Heisenberg ladder of six spins with a mode that reaches two spins

With Pauli matrices X, Y, Z, and no cut-off on the quanta, whose energy is the unit,
H = h + a†a + gV(a + a†), g = 1,
h = 0.5(X₁ + X₂ + X₃ + X₄ + X₅ + X₆) + 0.5(X₁X₂ + Y₁Y₂ + Z₁Z₂ + X₁X₄ + Y₁Y₄ + Z₁Z₄ + X₂X₃ + Y₂Y₃ + Z₂Z₃ + X₂X₅ + Y₂Y₅ + Z₂Z₅ + X₃X₆ + Y₃Y₆ + Z₃Z₆ + X₄X₅ + Y₄Y₅ + Z₄Z₅ + X₅X₆ + Y₅Y₆ + Z₅Z₆),
V = Z₃ + Z₆.
Enclose the lowest energy E.

Bounds are rounded outwards (lower ones down, upper ones up). Gaps come from the printed numbers.

h has the lowest level −6.2588. With |A|² = A†A, dropping |a + gV|² leaves h − V² ≥ −8.063, where
V² = 2 + 2Z₃Z₆.
The bound ignores the commutators
C = [h, V] = −i(Y₃ + Y₆) − i(X₂Y₃ − Y₂X₃ + X₅Y₆ − Y₅X₆),
D = [V, C] = −2(X₃ + X₆) − 2(X₂X₃ + Y₂Y₃ + X₅X₆ + Y₅Y₆),
C†C = 6 + 2(X₂ + X₅) − 2(Z₂Z₃ − Y₃Y₆ + Z₅Z₆) + 2(X₂Y₃Y₆ − Y₂X₃Y₆ + Y₃X₅Y₆ − Y₃Y₅X₆) + 2(X₂Y₃X₅Y₆ − X₂Y₃Y₅X₆ − Y₂X₃X₅Y₆ + Y₂X₃Y₅X₆).

Eigenstates have ⟨[H, Va]⟩ = ⟨(C − V)a − gV²⟩ = 0. Adding cg times this and its adjoint turns the square into |a + g(1 − c)V − gcC|², and leaves h − g²[(1 + c²)V² − c(1 − c)D + c²C†C]. Its lowest level, a lower bound on E for any c, is at least −7.963 at c = 0.03, −7.914 at 0.05, −7.851 at 0.1, −7.887 at 0.15 and −8.087 at 0.2 (near the best of eleven values tried, 20 ms in all). For c = 0.1 the operator is
h − 1.01V² + 0.09D − 0.01C†C = −2.08 + 0.5(X₁ + X₄) + 0.48(X₂ + X₅) + 0.32(X₃ + X₆) + 0.5(X₁X₂ + Y₁Y₂ + Z₁Z₂ + X₁X₄ + Y₁Y₄ + Z₁Z₄ + X₂X₅ + Y₂Y₅ + Z₂Z₅ + X₃X₆ + X₄X₅ + Y₄Y₅ + Z₄Z₅) + 0.32(X₂X₃ + Y₂Y₃ + X₅X₆ + Y₅Y₆) + 0.52(Z₂Z₃ + Z₅Z₆) + 0.48Y₃Y₆ − 1.52Z₃Z₆ − 0.02(X₂Y₃Y₆ − Y₂X₃Y₆ + Y₃X₅Y₆ − Y₃Y₅X₆) − 0.02(X₂Y₃X₅Y₆ − X₂Y₃Y₅X₆ − Y₂X₃X₅Y₆ + Y₂X₃Y₅X₆).

The adiabatic bound works with the coordinate q = (a + a†)/2 instead. The zero-point energy of an oscillator of frequency κ gives a†a ≥ (1 − κ²)q² − (1 − κ)/2, and what is left can be minimized at each q. The lowest level of h + 2qV is concave in q, so it lies above its chords, and its slope is at most 4 in size. At q = 0, ±0.4, …, ±2.4 it is at least −6.259, −6.351, −7.215, −8.662, −10.185, −11.738, −13.307. With κ = 0.05 the worst piece is −3.973 − 3.8825q + 0.9975q² − 0.475, at q ≈ 1.946, so E ≥ −8.226. A finer and wider grid gives −8.225 at κ = 0.05, and a coherent state at q = 2 gives E ≤ −7.737.

Ritz gives −6.375 with 1 quantum, −6.510 with 2, −7.224 with 4, −7.704 with 8 and −7.7538903 with 16. From below, E ≥ x if every 64×64 pivot Fₙ = h + n − x − (n + 1)g²VFₙ₊₁⁻¹V is positive, where a completed square shows Fₙ ≥ n/2 for large n. With that and Ritz at 30 quanta, E is in [−7.7538977, −7.7538976] (0.2 s). Relative to the shift from h's level (≈ 1.50) the gaps are 21% (square), 6.5% (commutator) and 31% (adiabatic).

uncertified means | h | V² | D | C†C
lowest level at c = 0 | −4.56 | 3.50 | 3.87 | 4.95
at c = 0.1 | −4.25 | 3.76 | 2.67 | 4.66
Ritz state, with ⟨a†a⟩ ≈ 3.8 | −3.97 | 3.88 | 1.67 | 6.54

As g varies, with the lower bounds on the left:
g | square | commutator (c) | adiabatic (κ) | E | coherent state
0.25 | −6.292 | −6.271 (0.15) | −6.289 (0.94) | [−6.266, −6.265] | −6.258
0.5 | −6.413 | −6.315 (0.15) | −6.384 (0.75) | [−6.288, −6.287] | −6.258
0.75 | −6.731 | −6.441 (0.15) | −6.649 (0.25) | [−6.343, −6.342] | −6.258
1 | −8.063 | −7.851 (0.1) | −8.225 (0.05) | [−7.754, −7.753] | −7.737
1.5 | −12.779 | −12.670 (0.05) | −13.131 (0.05) | [−12.636, −12.635] | −12.632
2 | −19.678 | −19.614 (0.03) | −20.096 (0) | [−19.597, −19.596] | −19.595